Bazley against Temple for masses 1/2, 1 and ∞ and charges −2, −1 and 10

In the 3D continuum (ħ = 1), three particles with masses 1/2, 1 and ∞ and charges −2, −1 and 10 have
H = p₁² + p₂²/2 + 2/r₁₂ − 20/r₁₃ − 10/r₂₃.
E is the bottom of the spectrum, with particle 3 fixed.

Final and intermediate bounds are rounded outwards (lower ones down, upper ones up). Gaps come from the printed bounds.

1. Bazley's projection. Without 2/r₁₂ the ground state is exp(−10r₁₃ − 10r₂₃), at −100 − 50 = −150, and the next level is 75/2 higher. That alone gives E ≥ −150. The bare ground state has ⟨r₁₂⟩ = 35/(16·10) = 7/32, so by Cauchy–Schwarz 2/r₁₂ is at least 2/(7/32) times its projector. That lifts this one state and leaves the next level where it is.
E ≥ −150 + min(2/(7/32), 75/2) = −986/7 ≥ −140.86. It also shows that H's second level is at least −112.5.

2. Unscreened exponents. For ψ = exp(−10r₁₃ − 10r₂₃),
Hψ/ψ = −150 + 2/r₁₂.
1/r₁₃ has mean and standard deviation 10, and 1/r₂₃ has 10, independently.
⟨1/r₁₂⟩ = 5·10/8 = 6.25
⟨1/r₁₂²⟩ = 2·10²/3 ≈ 66.6667, so Var(1/r₁₂) ≈ 27.604
⟨1/(r₁₂r₁₃)⟩ = ⟨1/(r₁₂r₂₃)⟩ = 3·10²/4 = 75, so each covariance is about 12.5
H's mean is −150 + 2·6.25, or −137.5, so E ≤ −137.5. Its variance, about 4·27.604, is at most 110.5.
Temple's inequality, mean − variance/(second level − mean), gives E ≥ −137.5 − 110.5/(137.5 − 112.5) = −141.92.

3. Screened exponents. For ψ = exp(−9.7r₁₃ − 9.3r₂₃),
Hψ/ψ = −137.335 − 0.6/r₁₃ − 0.7/r₂₃ + 2/r₁₂.
1/r₁₃ has mean and standard deviation 9.7, and 1/r₂₃ has 9.3, independently.
⟨1/r₁₂⟩ = 9.7·9.3·(9.7² + 3·9.7·9.3 + 9.3²)/19³ ≈ 5.93434
⟨1/r₁₂²⟩ = 2·90.21²·180.58/7.6² − 8·90.21⁴·ln(9.7/9.3)/7.6³ ≈ 60.1080, so Var(1/r₁₂) ≈ 24.892
⟨1/(r₁₂r₁₃)⟩ = 9.7²·9.3·28.3/19² ≈ 68.5971, so their covariance is about 11.034
⟨1/(r₁₂r₂₃)⟩ = 9.3²·9.7·28.7/19² ≈ 66.6979, so their covariance is about 11.509
H's mean is −137.335 − 0.6·9.7 − 0.7·9.3 + 2·5.93434, between −137.80 and −137.79, so E ≤ −137.79. Its variance, about (0.6·9.7)² + (0.7·9.3)² + 4·24.892 − 2.4·11.034 − 2.8·11.509, is at most 117.2.
Temple's inequality gives E ≥ −137.80 − 117.2/(137.79 − 112.5) ≥ −142.44.

4. Retuned exponents, aimed at Temple's bound. For ψ = exp(−9.9r₁₃ − 9.7r₂₃),
Hψ/ψ = −145.055 − 0.2/r₁₃ − 0.3/r₂₃ + 2/r₁₂.
1/r₁₃ has mean and standard deviation 9.9, and 1/r₂₃ has 9.7, independently.
⟨1/r₁₂⟩ = 9.9·9.7·(9.9² + 3·9.9·9.7 + 9.7²)/19.6³ ≈ 6.12423
⟨1/r₁₂²⟩ = 2·96.03²·192.1/3.92² − 8·96.03⁴·ln(9.9/9.7)/3.92³ ≈ 64.0120, so Var(1/r₁₂) ≈ 26.506
⟨1/(r₁₂r₁₃)⟩ = 9.9²·9.7·29.3/19.6² ≈ 72.5099, so their covariance is about 11.880
⟨1/(r₁₂r₂₃)⟩ = 9.7²·9.9·29.5/19.6² ≈ 71.5301, so their covariance is about 12.125
H's mean is −145.055 − 0.2·9.9 − 0.3·9.7 + 2·6.12423, between −137.70 and −137.69, so E ≤ −137.69. Its variance, about (0.2·9.9)² + (0.3·9.7)² + 4·26.506 − 0.8·11.880 − 1.2·12.125, is at most 94.36.
Temple's inequality gives E ≥ −137.70 − 94.36/(137.69 − 112.5) ≥ −141.45.

Result: −140.86 ≤ E ≤ −137.79. Relative to the trial state's total binding, 137.79, the gaps are 8.9% (no repulsion), 2.2% (Bazley), 3.0% (Temple, unscreened exponents), 3.4% (Temple, screened exponents) and 2.7% (Temple, retuned exponents). A large basis gives −137.96 (uncertified), 2.9 above the lower bound and 0.17 below the upper. By Eckart's inequality, the ground state's weight in exp(−9.7r₁₃ − 9.3r₂₃) is at least (137.79 − 112.5)/(140.86 − 112.5) ≥ 0.89.

Second case. Three particles with masses 1/2, 1 and ∞ and charges −3/2, −1 and 10 have
H = p₁² + p₂²/2 + 3/(2r₁₂) − 15/r₁₃ − 10/r₂₃.

1. Bazley's projection. Without 3/(2r₁₂) the ground state is exp(−15r₁₃/2 − 10r₂₃), at −225/4 − 50 = −425/4, and the next level is 75/2 higher. That alone gives E ≥ −106.25. The bare ground state has ⟨r₁₂⟩ = 3/15 + 3/20 − (3·(15/2)² + 7·(15/2)·10 + 3·10²)/(2·(35/2)³) ≤ 0.2573, so by Cauchy–Schwarz 3/(2r₁₂) is at least (3/2)/0.2573 times its projector.
E ≥ −425/4 + min((3/2)/0.2573, 75/2) ≥ −100.421. It also shows that H's second level is at least −68.75.

2. Unscreened exponents. For ψ = exp(−7.5r₁₃ − 10r₂₃),
Hψ/ψ = −106.25 + 3/(2r₁₂).
1/r₁₃ has mean and standard deviation 7.5, and 1/r₂₃ has 10, independently. Particle 2's cloud has the potential 1/r − (10 + 1/r)e^(−20r), and ⟨1/r₁₂²⟩ = ∫k dk/((1 + k²/225)(1 + k²/400))².
⟨1/r₁₂⟩ = 7.5·10·(7.5² + 3·7.5·10 + 10²)/17.5³ ≈ 5.33528
⟨1/r₁₂²⟩ = 2·75²·156.25/43.75² − 8·75⁴·ln(10/7.5)/43.75³ ≈ 48.7791, so Var(1/r₁₂) ≈ 20.314
⟨1/(r₁₂r₁₃)⟩ = 7.5²·10·27.5/17.5² ≈ 50.5102, so their covariance is about 10.496
⟨1/(r₁₂r₂₃)⟩ = 10²·7.5·25/17.5² ≈ 61.2245, so their covariance is about 7.8717
H's mean is −106.25 + (3/2)·5.33528, between −98.248 and −98.247, so E ≤ −98.247. Its variance, about (9/4)·20.314, is at most 45.71.
Temple's inequality, mean − variance/(second level − mean), gives E ≥ −98.248 − 45.71/(98.247 − 68.75) ≥ −99.798.

3. Screened exponents. For ψ = exp(−7.2r₁₃ − 9.7r₂₃),
Hψ/ψ = −98.885 − 0.6/r₁₃ − 0.3/r₂₃ + 3/(2r₁₂).
1/r₁₃ has mean and standard deviation 7.2, and 1/r₂₃ has 9.7, independently.
⟨1/r₁₂⟩ = 7.2·9.7·(7.2² + 3·7.2·9.7 + 9.7²)/16.9³ ≈ 5.14307
⟨1/r₁₂²⟩ = 2·69.84²·145.93/42.25² − 8·69.84⁴·ln(9.7/7.2)/42.25³ ≈ 45.3412, so Var(1/r₁₂) ≈ 18.890
⟨1/(r₁₂r₁₃)⟩ = 7.2²·9.7·26.6/16.9² ≈ 46.8322, so their covariance is about 9.8021
⟨1/(r₁₂r₂₃)⟩ = 9.7²·7.2·24.1/16.9² ≈ 57.1636, so their covariance is about 7.2758
H's mean is −98.885 − 0.6·7.2 − 0.3·9.7 + (3/2)·5.14307, between −98.401 and −98.400, so E ≤ −98.400. Its variance, about (0.6·7.2)² + (0.3·9.7)² + (9/4)·18.890 − 1.8·9.8021 − 0.9·7.2758, is at most 45.45.
Temple's inequality gives E ≥ −98.401 − 45.45/(98.400 − 68.75) ≥ −99.934.

4. Retuned exponents, aimed at Temple's bound. For ψ = exp(−7.4r₁₃ − 9.9r₂₃),
Hψ/ψ = −103.765 − 0.2/r₁₃ − 0.1/r₂₃ + 3/(2r₁₂).
1/r₁₃ has mean and standard deviation 7.4, and 1/r₂₃ has 9.9, independently.
⟨1/r₁₂⟩ = 7.4·9.9·(7.4² + 3·7.4·9.9 + 9.9²)/17.3³ ≈ 5.27124
⟨1/r₁₂²⟩ = 2·73.26²·152.77/43.25² − 8·73.26⁴·ln(9.9/7.4)/43.25³ ≈ 47.6198, so Var(1/r₁₂) ≈ 19.834
⟨1/(r₁₂r₁₃)⟩ = 7.4²·9.9·27.2/17.3² ≈ 49.2692, so their covariance is about 10.262
⟨1/(r₁₂r₂₃)⟩ = 9.9²·7.4·24.7/17.3² ≈ 59.8559, so their covariance is about 7.6706
H's mean is −103.765 − 0.2·7.4 − 0.1·9.9 + (3/2)·5.27124, between −98.329 and −98.328, so E ≤ −98.328. Its variance, about (0.2·7.4)² + (0.1·9.9)² + (9/4)·19.834 − 0.6·10.262 − 0.3·7.6706, is at most 39.34.
Temple's inequality gives E ≥ −98.329 − 39.34/(98.328 − 68.75) ≥ −99.660.

Result: −99.660 ≤ E ≤ −98.400. Relative to the trial state's total binding, 98.400, the gaps are 8.0% (no repulsion), 2.1% (Bazley), 1.4% (Temple, unscreened exponents), 1.6% (Temple, screened exponents) and 1.3% (Temple, retuned exponents). A large basis gives −98.487 (uncertified). By Eckart's inequality, the ground state's weight in exp(−7.2r₁₃ − 9.7r₂₃) is at least (98.400 − 68.75)/(99.660 − 68.75) ≥ 0.959.